Zero-point isotope shift between ²³Na¹⁰⁷Ag and ²³Na¹⁰⁹Ag

The ¹Σ⁺ state of ²³Na¹⁰⁷Ag, not rotating, is modelled in cm⁻¹ on the whole line by

H = −0.7377992 d²/dx² + V, V = 13450y² − 1000y³ + 2500y⁴ − 300y⁵, y = 1 − e⁻ˣ < 1.

Here x = 0.91(r − 2.667) for a bond length r in Å, and the reduced mass 18.92087 u gives the kinetic coefficient K = 0.7377992. V was fitted to CCSD(T)/def2-TZVPP energies from 2.33 to 3.18 Å (rms error 0.5 cm⁻¹ about its unrounded minimum) and made to keep a single well outside that range; the rounded numbers define H.

For ²³Na¹⁰⁹Ag (reduced mass 18.98256 u) V is the same and K = 0.7354015. With E(K) the lowest eigenvalue, bound Δ = E(0.7377992) − E(0.7354015), and the rms spread of r in ²³Na¹⁰⁷Ag. All claims are about this model, not about experiment.

Bounds, including derived ones and any figure marked "at least", are rounded outwards (lower ones down, upper ones up). Percentages of Δ come from the printed bounds, and ⟨V⟩ is the printed upper bound less the kinetic energy.

Sturm's theorem gives V ≥ 13361(y − 0.00011)² − 0.022, a Morse curve, so at each K used below

E(K) ≥ 0.99989√(13361K) − K/4 − 0.022.

This is 99.068 for ²³Na¹⁰⁷Ag and 98.907 for ²³Na¹⁰⁹Ag. The state exp(−px − be⁻ˣ) has kinetic energy Kp/2. For ²³Na¹⁰⁷Ag, p = 134.74 and b = 135.3 give 49.70553 and ⟨V⟩ ≈ 49.81269, so E ≤ 99.51822, with energy variance 0.3853. For ²³Na¹⁰⁹Ag, p = 134.94 and b = 135.5 give 49.61754 and ⟨V⟩ ≈ 49.73900, so E ≤ 99.35654, with energy variance 0.3860. From V ≥ 13400(y − 0.0004)² − 1, the next levels are at least 295.5 and 295. Temple's inequality subtracts 0.3853/195.98 and 0.3860/195.64, leaving the lower bounds 99.51624 and 99.35456.

Subtracting gives −0.29 ≤ Δ ≤ 0.62 with the Morse bound, which does not even fix the sign. But H is linear in K, so E(K) is concave, and the slope Δ/0.0023977 lies between those of chords reaching a distance h further out on either side, to fictitious masses. Errors in E are then multiplied by 0.0023977/h, while curvature costs more as h grows. With h = 0.1, the Morse formula gives E(0.8377992) ≥ 105.557 and E(0.6354015) ≥ 91.948, so

(105.557 − 99.51822)/0.1 ≤ Δ/0.0023977 ≤ (99.35654 − 91.948)/0.1, or 0.144 ≤ Δ ≤ 0.178.

The table repeats this with three grades of bound on E, each also calculated at the fictitious masses. The last multiplies the trial state by a sextic in y (5 ms per mass), which gives [99.5176179, 99.5176180] and [99.3559412, 99.3559413] for the two real ones.

Δ from | Morse | Temple | Temple, 7 functions
subtraction | [−0.29, 0.62] | [0.1597, 0.1637] | [0.1616766, 0.1616768]
h = 0.4 | [0.140, 0.195] | [0.144, 0.194] | [0.144, 0.194]
h = 0.1 | [0.144, 0.178] | [0.156, 0.168] | [0.156, 0.168]
h = 0.03 | [0.123, 0.199] | [0.1597, 0.1637] | [0.1599, 0.1635]
h = 0.007 | [0.00, 0.32] | [0.1604, 0.1629] | [0.1611, 0.1622]
h = 0.001 | [−1.0, 1.3] | [0.1567, 0.1666] | [0.16149, 0.16187]

With the Morse bound, chords at h = 0.1 narrow the width from 563% of Δ to 21%. With Temple's, chords at h = 0.007 narrow the width from 2.5% of Δ to 1.5%. With 7 functions, subtraction (0.00012% of Δ) beats the best chords (0.24%, at h = 0.001). The table's best ends give 0.1616766 ≤ Δ ≤ 0.1616768 cm⁻¹. The harmonic rule √13450·(√0.7377992 − √0.7354015) = 0.161998 is too high by at least 0.00032; less the Morse term 0.0023977/4 it is 0.161399, too low by at least 0.00027.

The slope dE/dK is ⟨−d²/dx²⟩. Chords to K = 0.7377992 ± 0.0007, with 11 functions, put it between 67.358 and 67.392, so Heisenberg's inequality gives Var x ≥ 1/(4·67.392). In the other direction, the sum rule Σₙ(Eₙ − E₀)|x₀ₙ|² = 0.7377992 gives Var x ≤ 0.7377992/(E₁ − E₀). From V ≥ 13400(y − 0.0004)² − 1, E₂ ≥ 491, and Lehmann's method with 10 functions proves E₁ − E₀ ≥ 197.985. Dividing by the scale 0.91 Å⁻¹, the rms spread of r in ²³Na¹⁰⁷Ag lies in [6.693, 6.709] pm. A grid solution has 6.701 pm, with 0.43% of the sum rule beyond n = 1 (both uncertified). The harmonic value 6.68725 pm is too low by at least 0.0057 pm.

Gaps and ratios use the printed bounds unless stated. Intermediate decimals and uncertified values are each rounded from full precision.